Density-matrix bounds for HCCCHS as the C1–S bond stretches, (6e, 6o)

The model geometry is planar Cs, with these bond lengths in Å: C1–S 1.62; C1–C2 1.42; C2–C3 1.22; C1–H1 1.11; C3–H2 1.07. Angles: C1–C2–C3 180°, C2–C3–H2 180°, S–C1–C2 126°, H1–C1–C2 114°. From there C1–S is set to r = 1.4, 1.62, 1.9, 2.3, 2.8, 3.2 and 4.1 Å, the pieces moving rigidly. At each point H is the Coulomb Hamiltonian of 6 electrons in the 6 natural orbitals of a ¹A′ CASSCF/cc-pVDZ solution, with 15 inner orbitals (13 a′, 2 a″) kept full. This finite model is defined by its integrals in double precision, and its lower bounds say nothing about the continuum.

Orbitals at 1.62 Å (Cs labels; main atomic weights):
1 (a′): σ(C1–C2); C2 2p 35%, C1 2p 32%, C2 2s 16%
2 (a′): σ(C1–S); S 3p 50%, C1 2p 34%
3 (a″): π(C1–S); S 3p 56%, C1 2p 41%
4 (a″): π*(C1–S); C1 2p 53%, S 3p 42%
5 (a′): σ*(C1–S); S 3p 42%, C1 2s 22%, C1 2p 21%
6 (a′): σ*(C1–C2); C1 2p 33%, C2 2s 29%, C2 2p 18%

E(r) is H's lowest singlet eigenvalue, in millihartree (mEh) from −512.205 hartree. The correlation energy will mean its depth below the restricted Hartree–Fock solution of H that is reached from Φ, the closed-shell determinant of these orbitals with most weight in that state. How do the lower bounds hold up along this path, and do MP2 or coupled cluster fall below them?

Energy bounds are rounded outwards (lower ones down, upper ones up), and MP2, CCSD and CCSD(T) energies towards E. The bounds' gaps, and the percentages that follow, come from the printed numbers.

⟨H⟩ is linear in the one- and two-electron density matrices (the moments), so its minimum under conditions that every state obeys is a lower bound, here certified in interval arithmetic. The minimizing moments are called the optimum. With annihilators a, occupations n = a†a and their total N, ⟨B†B⟩ ≥ 0 for any linear combination B of monomials aa (D), a†a† (Q) or a†a (G). For aaa (T1) or a†aa (T2), the three-electron terms cancel in ⟨B†B + BB†⟩ ≥ 0. The moments are spin-invariant, and obey the sum rules ⟨X(N − 6)⟩ = ⟨XS_z⟩ = 0 for X = 1 or a†a.

Full CI gives the trial state Ψ (¹A′), which is numerically exact, so the gaps below are the lower bounds' own slack.
r | natural occupations | weight of Φ | correlation energy | E ≤
1.4 Å | 1.99 1.98 1.95 0.05 0.02 0.01 | 0.96 | 59.5 | −3.132
1.62 Å | 1.99 1.97 1.92 0.08 0.03 0.01 | 0.94 | 73.2 | −73.576
1.9 Å | 1.99 1.95 1.85 0.15 0.05 0.01 | 0.89 | 94.7 | −47.164
2.3 Å | 1.99 1.86 1.65 0.35 0.14 0.01 | 0.77 | 120 | 25.721
2.8 Å | 1.99 1.58 1.25 0.75 0.43 0.01 | 0.48 | 122 | 77.797
3.2 Å | 1.99 1.33 1.09 0.91 0.67 0.01 | 0.32 | 127 | 90.269
4.1 Å | 1.99 1.08 1.01 0.99 0.92 0.01 | 0.21 | 135 | 95.189

Lower bounds, with each gap as a share of the correlation energy:
r | DQ | DQG | DQG+T1 | DQG+T1+T2
1.4 Å | −191.1 (316%) | −6.71 (6.0%) | −3.870 (1.2%) | −3.233 (0.17%)
1.62 Å | −289 (294%) | −78.20 (6.3%) | −74.702 (1.5%) | −73.767 (0.26%)
1.9 Å | −324 (292%) | −53.95 (7.2%) | −49.19 (2.1%) | −47.651 (0.51%)
2.3 Å | −366 (326%) | 16.09 (8.0%) | 22.64 (2.6%) | 24.584 (0.95%)
2.8 Å | −437 (422%) | 70.59 (5.9%) | 76.077 (1.4%) | 77.207 (0.48%)
3.2 Å | −487 (455%) | 85.71 (3.6%) | 89.628 (0.50%) | 90.129 (0.11%)
4.1 Å | −561 (486%) | 93.596 (1.2%) | 95.024 (0.12%) | 95.182 (0.0052%)
mean seconds | 0.08 | 0.1 | 0.2 | 1.0

Next is the DQG optimum, uncertified. An eigenvalue is the least value of a condition's mean square over B with coefficients of norm 1 (– if above −10⁻⁵).
r | DQG gap | largest difference from Ψ's occupations | T1 eigenvalue | T2 eigenvalue | gap closed by T1
1.4 Å | 3.578 | 0.0032 | −0.0033 | −0.0056 | 79%
1.62 Å | 4.624 | 0.0072 | −0.0047 | −0.0075 | 76%
1.9 Å | 6.786 | 0.013 | −0.0084 | −0.014 | 70%
2.3 Å | 9.631 | 0.026 | −0.018 | −0.031 | 68%
2.8 Å | 7.207 | 0.028 | −0.040 | −0.067 | 76%
3.2 Å | 4.559 | 0.055 | −0.056 | −0.094 | 86%
4.1 Å | 1.593 | 0.034 | −0.061 | −0.10 | 90%

At 1.62 Å, Ψ has the leading weights |222000⟩ 0.941, |220200⟩ 0.032, |211110⟩ 0.012 (digits are occupations of that point's natural orbitals, in order). The DQG optimum violates T1, for example on orbitals 2 [σ(C1–S)], 3 [π(C1–S)] and 5 [σ*(C1–S)]. Take B₁ = a₅↓a₃↑a₂↑ and B₂ = a₅↑a₃↓a₂↑ (braces are anticommutators).
rounded mean of | Ψ | DQG
{B₁†, B₁} = n₂↑n₃↑n₅↓ + (1−n₂↑)(1−n₃↑)(1−n₅↓) = 1 − n₂↑ − n₃↑ − n₅↓ + n₂↑n₃↑ + n₂↑n₅↓ + n₃↑n₅↓ | 0.0042 | 0.0029
{B₂†, B₂} = n₂↑n₃↓n₅↑ + (1−n₂↑)(1−n₃↓)(1−n₅↑) | 0.0015 | −0.0004
{B₁†, B₂} = [n₂↑ + (1−n₂↑)]a†₃↑a†₅↓a₅↑a₃↓ = a†₃↑a†₅↓a₅↑a₃↓ | 0.0018 | 0.0026
The last column's −0.0004 for B₂ is already impossible, and the cross term makes it worse. For B = B₁ − B₂, ⟨B†B + BB†⟩ = 0.0029 − 0.0004 − 2×0.0026 = −0.0027, against 0.0021 in Ψ. Alone, this 2×2 block gives E ≥ −78.15, closing 1.1% of the gap.

That optimum also violates T2, for example on orbitals 2 [σ(C1–S)], 3 [π(C1–S)], 4 [π*(C1–S)] and 5 [σ*(C1–S)]. Take B₁ = a†₄↓a₅↑a₃↑ and B₂ = a†₃↓a₃↑a₂↑.
rounded mean of | Ψ | DQG
{B₁†, B₁} = n₃↑(1−n₄↓)n₅↑ + (1−n₃↑)n₄↓(1−n₅↑) = n₄↓ − n₃↑n₄↓ + n₃↑n₅↑ − n₄↓n₅↑ | 0.0379 | 0.0394
{B₂†, B₂} = n₂↑n₃↑(1−n₃↓) + (1−n₂↑)(1−n₃↑)n₃↓ | 0.0041 | 0.0020
{B₁†, B₂} = −[n₃↑ + (1−n₃↑)]a†₃↓a†₅↑a₄↓a₂↑ = −a†₃↓a†₅↑a₄↓a₂↑ | −0.0104 | −0.0121
In the last column the cross term's size exceeds the Cauchy–Schwarz limit √(0.0394×0.0020) = 0.0089. For B = B₁ + 3B₂, ⟨B†B + BB†⟩ = 0.0394 + 9×0.0020 − 6×0.0121 = −0.0152, against 0.0124 in Ψ. Alone, this 2×2 block gives E ≥ −78.15, closing 1.1% of the gap.

At 2.3 Å, where the DQG gap is largest in mEh, Ψ has the leading weights |222000⟩ 0.765, |220200⟩ 0.136, |211110⟩ 0.043. The DQG optimum violates T1, for example on orbitals 2 [σ(C1–S)], 3 [π(C1–S)], 4 [π*(C1–S)] and 5 [σ*(C1–S)]. Take B₁ = a₅↑a₂↓a₂↑ and B₂ = a₄↓a₃↑a₂↑.
rounded mean of | Ψ | DQG
{B₁†, B₁} = n₂↑n₂↓n₅↑ + (1−n₂↑)(1−n₂↓)(1−n₅↑) = 1 − n₂↑ − n₂↓ − n₅↑ + n₂↑n₂↓ + n₂↑n₅↑ + n₂↓n₅↑ | 0.002 | 0.000
{B₂†, B₂} = n₂↑n₃↑n₄↓ + (1−n₂↑)(1−n₃↑)(1−n₄↓) | 0.002 | −0.002
{B₁†, B₂} = [n₂↑ + (1−n₂↑)]a†₂↓a†₅↑a₄↓a₃↑ = a†₂↓a†₅↑a₄↓a₃↑ | −0.001 | −0.007
The last column's −0.002 for B₂ is already impossible, and the cross term makes it worse. For B = B₁ + B₂, ⟨B†B + BB†⟩ = 0.000 − 0.002 − 2×0.007 = −0.016, against 0.002 in Ψ. Alone, this 2×2 block gives E ≥ 16.79, closing 7.3% of the gap.

That optimum also violates T2, for example on orbitals 2 [σ(C1–S)], 3 [π(C1–S)], 4 [π*(C1–S)] and 5 [σ*(C1–S)]. Take B₁ = a†₂↓a₄↑a₃↑ and B₂ = a†₄↓a₅↑a₄↑.
rounded mean of | Ψ | DQG
{B₁†, B₁} = (1−n₂↓)n₃↑n₄↑ + n₂↓(1−n₃↑)(1−n₄↑) = n₂↓ − n₂↓n₃↑ − n₂↓n₄↑ + n₃↑n₄↑ | 0.002 | 0.001
{B₂†, B₂} = n₄↑(1−n₄↓)n₅↑ + (1−n₄↑)n₄↓(1−n₅↑) | 0.002 | −0.002
{B₁†, B₂} = −[n₄↑ + (1−n₄↑)]a†₃↑a†₄↓a₅↑a₂↓ = −a†₃↑a†₄↓a₅↑a₂↓ | 0.001 | 0.007
The last column's −0.002 for B₂ is already impossible, and the cross term makes it worse. For B = B₁ − B₂, ⟨B†B + BB†⟩ = 0.001 − 0.002 − 2×0.007 = −0.015, against 0.002 in Ψ. Alone, this 2×2 block gives E ≥ 16.77, closing 7.1% of the gap.

At 4.1 Å, Ψ has the leading weights |211110⟩ 0.245, |222000⟩ 0.211, |220200⟩ 0.203. The DQG optimum violates T1, for example on orbitals 2 [σ(C1–S)], 3 [π(C1–S)], 4 [π*(C1–S)] and 5 [σ*(C1–S)]. Take B₁ = a₄↑a₂↓a₂↑ and B₂ = a₅↑a₃↓a₂↑.
rounded mean of | Ψ | DQG
{B₁†, B₁} = n₂↑n₂↓n₄↑ + (1−n₂↑)(1−n₂↓)(1−n₄↑) = 1 − n₂↑ − n₂↓ − n₄↑ + n₂↑n₂↓ + n₂↑n₄↑ + n₂↓n₄↑ | 0.375 | 0.489
{B₂†, B₂} = n₂↑n₃↓n₅↑ + (1−n₂↑)(1−n₃↓)(1−n₅↑) | 0.164 | 0.020
{B₁†, B₂} = [n₂↑ + (1−n₂↑)]a†₂↓a†₄↑a₅↑a₃↓ = a†₂↓a†₄↑a₅↑a₃↓ | −0.248 | −0.178
For B = B₁ + 2B₂, the last column gives ⟨B†B + BB†⟩ = 0.489 + 4×0.020 − 4×0.178 = −0.143, against 0.039 in Ψ. Alone, this 2×2 block, the better of two tried, gives E ≥ 93.651, closing 3.5% of the gap.

MP2, CCSD (iterated from the CISD amplitudes) and CCSD(T) are floating-point values for the same H, on the restricted Hartree–Fock solution that Φ relaxes to. A value below a lower bound is marked with the first rung that shows it. A – means that the method was not run, the reference being too poor, or did not converge. Unmarked values lie above E.
r | HOMO–LUMO gap (hartree) | MP2 | CCSD | CCSD(T)
1.4 Å | 0.70 | 8.5 | −2.86 | −2.980
1.62 Å | 0.54 | −58.5 | −72.90 | −73.23
1.9 Å | 0.41 | −25.8 | −45.0 | −46.32
2.3 Å | 0.33 | 93.1 | 36.6 | 19.2 < DQG+T1
2.8 Å | 0.35 | 182.2 | – | –
3.2 Å | 0.36 | 202.9 | – | –
4.1 Å | 0.34 | 217.9 | – | –
CCSD(T) is below this H's exact energy at 2.3 Å, by at least 24.584 − 19.2 = 5.384 mEh (4.5% of the correlation energy).

One point's lower bound and another's upper bound enclose E(4.1 Å) − E(1.62 Å), which the trial energies put at 168.765.
conditions | at least | at most | width over that
DQG | 93.596 − (−73.576) = 167.172 | 95.189 − (−78.20) = 173.389 | 3.7%
DQG+T1 | 95.024 − (−73.576) = 168.6 | 95.189 − (−74.702) = 169.891 | 0.76%
DQG+T1+T2 | 95.182 − (−73.576) = 168.758 | 95.189 − (−73.767) = 168.956 | 0.12%
DQG proves that 1.62 Å is the lowest of these points in this orbital space, whereas DQ cannot rule out 1.4 Å, 1.9 Å, 2.3 Å, 2.8 Å, 3.2 Å or 4.1 Å.